A sum of squares for a Heisenberg magnet on a graph of six sites and seven bonds

Site i has spin sᵢ and spin vector Sᵢ (ħ = 1). Enclose the lowest eigenvalue E₀ of
  (a) H = S₁·S₂ + S₁·S₃ + S₂·S₄ + S₃·S₄ + S₃·S₅ + S₄·S₅ + S₄·S₆, with all spins 1/2
  (b) H = 3S₁·S₂ + S₁·S₃ + 3S₂·S₄ + 3S₃·S₄ + 3S₃·S₅ + S₄·S₅ + S₄·S₆, with all spins 1/2

Bounds are rounded outwards (lower ones down, upper ones up). Percentages come from the rounded numbers as printed.

(a) The aim is to write the energy as a constant plus squares A†A, whose means cannot be negative. Write [i j] for 4Sᵢ·Sⱼ. For spins ½, [i j]² = 3 − 2[i j] and [i j][j k] + [j k][i j] = 2[i k]. Let K = 4H = [1 2] + [1 3] + [2 4] + [3 4] + [3 5] + [4 5] + [4 6], and take
  A₁ = 4 + [2 4] + [3 4] + [4 5] + [4 6]
    A₁² = 28 + 6[2 4] + 6[3 4] + 6[4 5] + 6[4 6] + 2[2 3] + 2[2 5] + 2[2 6] + 2[3 5] + 2[3 6] + 2[5 6]
  A₂ = 4 + [1 2] + [1 3]
    A₂² = 22 + 6[1 2] + 6[1 3] + 2[2 3]
  A₃ = [2 6] − 2[3 6] − 2[5 6]
    A₃² = 27 − 2[2 6] − 4[2 3] − 4[2 5] − 8[3 6] + 8[3 5] − 8[5 6]
  A₄ = 3[2 3] + 2[2 5]
    A₄² = 39 − 18[2 3] + 12[3 5] − 8[2 5]
Let W = 8A₁² + 8A₂² + 2A₃² + A₄², and compare it with the energy term by term:
operator | coefficient in W | in 48K
[1 2] | 8·6 = 48 | 48
[1 3] | 8·6 = 48 | 48
[2 4] | 8·6 = 48 | 48
[3 4] | 8·6 = 48 | 48
[3 5] | 8·2 + 2·8 + 12 = 44 | 48
[4 5] | 8·6 = 48 | 48
[4 6] | 8·6 = 48 | 48
[2 3] | 8·2 + 8·2 + 2·(−4) − 18 = 6 | 0
[2 5] | 8·2 + 2·(−4) − 8 = 0 | 0
[2 6] | 8·2 + 2·(−2) = 12 | 0
[3 6] | 8·2 + 2·(−8) = 0 | 0
[5 6] | 8·2 + 2·(−8) = 0 | 0
1 | 8·28 + 8·22 + 2·27 + 39 = 493 | 0
So 48K = W − 493 + 4[3 5] − 6[2 3] − 12[2 6]. As ⟨W⟩ ≥ 0 and each bracket is −3 or 1, 4E₀ ≥ (−493 − 12 − 6 − 12)/48 = −523/48 ≥ −10.8959.

For an upper bound, take 3a + b − c, where a = (1,2)(3,5)(4,6), b = (1,3)(2,4)(5,6), c = (1,5)(2,6)(3,4) are products of singlets (↑↓ − ↓↑)/√2. Between two of them, Sᵢ·Sⱼ is −3/4 or 3/4 times the overlap if their bonds link i to j in an odd or even number of steps, and otherwise 0. So
  ⟨a|H|a⟩ = (3/4)(−1 − 1 − 1) = −9/4
  ⟨a|b⟩ = 1/4, ⟨a|H|b⟩ = (3/16)(−1 − 1 − 1 − 1 − 1 + 1 − 1) = −15/16
  ⟨a|c⟩ = 1/4, ⟨a|H|c⟩ = (3/16)(−1 + 1 + 1 − 1 − 1 + 1 − 1) = −3/16
  ⟨b|H|b⟩ = (3/4)(−1 − 1) = −3/2
  ⟨b|c⟩ = 1/4, ⟨b|H|c⟩ = (3/16)(−1 − 1 − 1 − 1 + 1 − 1 + 1) = −9/16
  ⟨c|H|c⟩ = (3/4)(−1) = −3/4
and ⟨H⟩ = [9·(−9/4) + 6·(−15/16) − 6·(−3/16) − 3/2 − 2·(−9/16) − 3/4]/[9 + 6·(1/4) − 6·(1/4) + 1 − 2·(1/4) + 1] = −69/28 ≤ −2.4642.

Hence −2.7240 ≤ E₀ ≤ −2.4642, a gap of 11% of the trial energy's depth below the spectrum's mean (at 0). Numerically (uncertified) E₀ ≈ −2.4833, so the lower bound has 93% of the slack.

(b) Let K = 4H = 3[1 2] + [1 3] + 3[2 4] + 3[3 4] + 3[3 5] + [4 5] + [4 6], and take
  A₁ = 6 − 2[1 3] − 8[1 4] − 3[1 5]
    A₁² = 267 − 32[1 3] − 224[1 4] − 54[1 5] + 32[3 4] + 12[3 5] + 48[4 5]
  A₂ = 11 + [1 3] + 2[3 4] + 3[3 5]
    A₂² = 163 + 20[1 3] + 36[3 4] + 48[3 5] + 4[1 4] + 6[1 5] + 12[4 5]
  A₃ = 7 + [2 4] + [3 4] + 2[4 6]
    A₃² = 67 + 12[2 4] + 12[3 4] + 20[4 6] + 2[2 3] + 4[2 6] + 4[3 6]
  A₄ = 9 + 3[1 2] + 2[2 4]
    A₄² = 120 + 36[1 2] + 28[2 4] + 12[1 4]
Let W = A₁² + 11A₂² + 9A₃² + 15A₄²:
operator | in W | in 180K
[1 2] | 15·36 = 540 | 540
[1 3] | −32 + 11·20 = 188 | 180
[2 4] | 9·12 + 15·28 = 528 | 540
[3 4] | 32 + 11·36 + 9·12 = 536 | 540
[3 5] | 12 + 11·48 = 540 | 540
[4 5] | 48 + 11·12 = 180 | 180
[4 6] | 9·20 = 180 | 180
[1 4] | −224 + 11·4 + 15·12 = 0 | 0
[1 5] | −54 + 11·6 = 12 | 0
[2 3] | 9·2 = 18 | 0
[2 6] | 9·4 = 36 | 0
[3 6] | 9·4 = 36 | 0
1 | 267 + 11·163 + 9·67 + 15·120 = 4463 | 0
So 180K = W − 4463 − 8[1 3] + 12[2 4] + 4[3 4] − 12[1 5] − 18[2 3] − 36[2 6] − 36[3 6]. Thus 4E₀ ≥ (−4463 − 8 − 36 − 12 − 12 − 18 − 36 − 36)/180 = −4621/180 ≥ −25.6723.

For an upper bound, take −3a − 3b + 3c − d, where a = (1,2)(3,4)(5,6), b = (1,2)(3,5)(4,6), c = (1,6)(2,4)(3,5), d = (1,3)(2,5)(4,6). So
  ⟨a|H|a⟩ = (3/4)(−3 − 3) = −9/2
  ⟨a|b⟩ = 1/2, ⟨a|H|b⟩ = (3/8)(−3 − 3 − 3 + 1 − 1) = −27/8
  ⟨a|c⟩ = −1/4, ⟨a|H|c⟩ = (−3/16)(−3 − 1 − 3 − 3 − 3 + 1 − 1) = 39/16
  ⟨a|d⟩ = 1/4, ⟨a|H|d⟩ = (3/16)(−3 − 1 − 3 − 3 − 3 + 1 − 1) = −39/16
  ⟨b|H|b⟩ = (3/4)(−3 − 3 − 1) = −21/4
  ⟨b|c⟩ = −1/2, ⟨b|H|c⟩ = (−3/8)(−3 − 3 − 3 − 1) = 15/4
  ⟨b|d⟩ = 1/2, ⟨b|H|d⟩ = (3/8)(−3 − 1 − 3 − 1) = −3
  ⟨c|H|c⟩ = (3/4)(−3 − 3) = −9/2
  ⟨c|d⟩ = −1/4, ⟨c|H|d⟩ = (−3/16)(−3 − 1 − 3 − 3 − 3 + 1 − 1) = 39/16
  ⟨d|H|d⟩ = (3/4)(−1 − 1) = −3/2
and ⟨H⟩ = [9·(−9/2) + 18·(−27/8) − 18·(39/16) + 6·(−39/16) + 9·(−21/4) − 18·(15/4) + 6·(−3) + 9·(−9/2) − 6·(39/16) − 3/2]/[9 + 18·(1/2) − 18·(−1/4) + 6·(1/4) + 9 − 18·(−1/2) + 6·(1/2) + 9 − 6·(−1/4) + 1] = −2793/452 ≤ −6.1792.

Hence −6.4181 ≤ E₀ ≤ −6.1792, a gap of 3.9% of the trial energy's depth below the spectrum's mean (at 0). Numerically E₀ ≈ −6.1985, so the lower bound has 92% of the slack.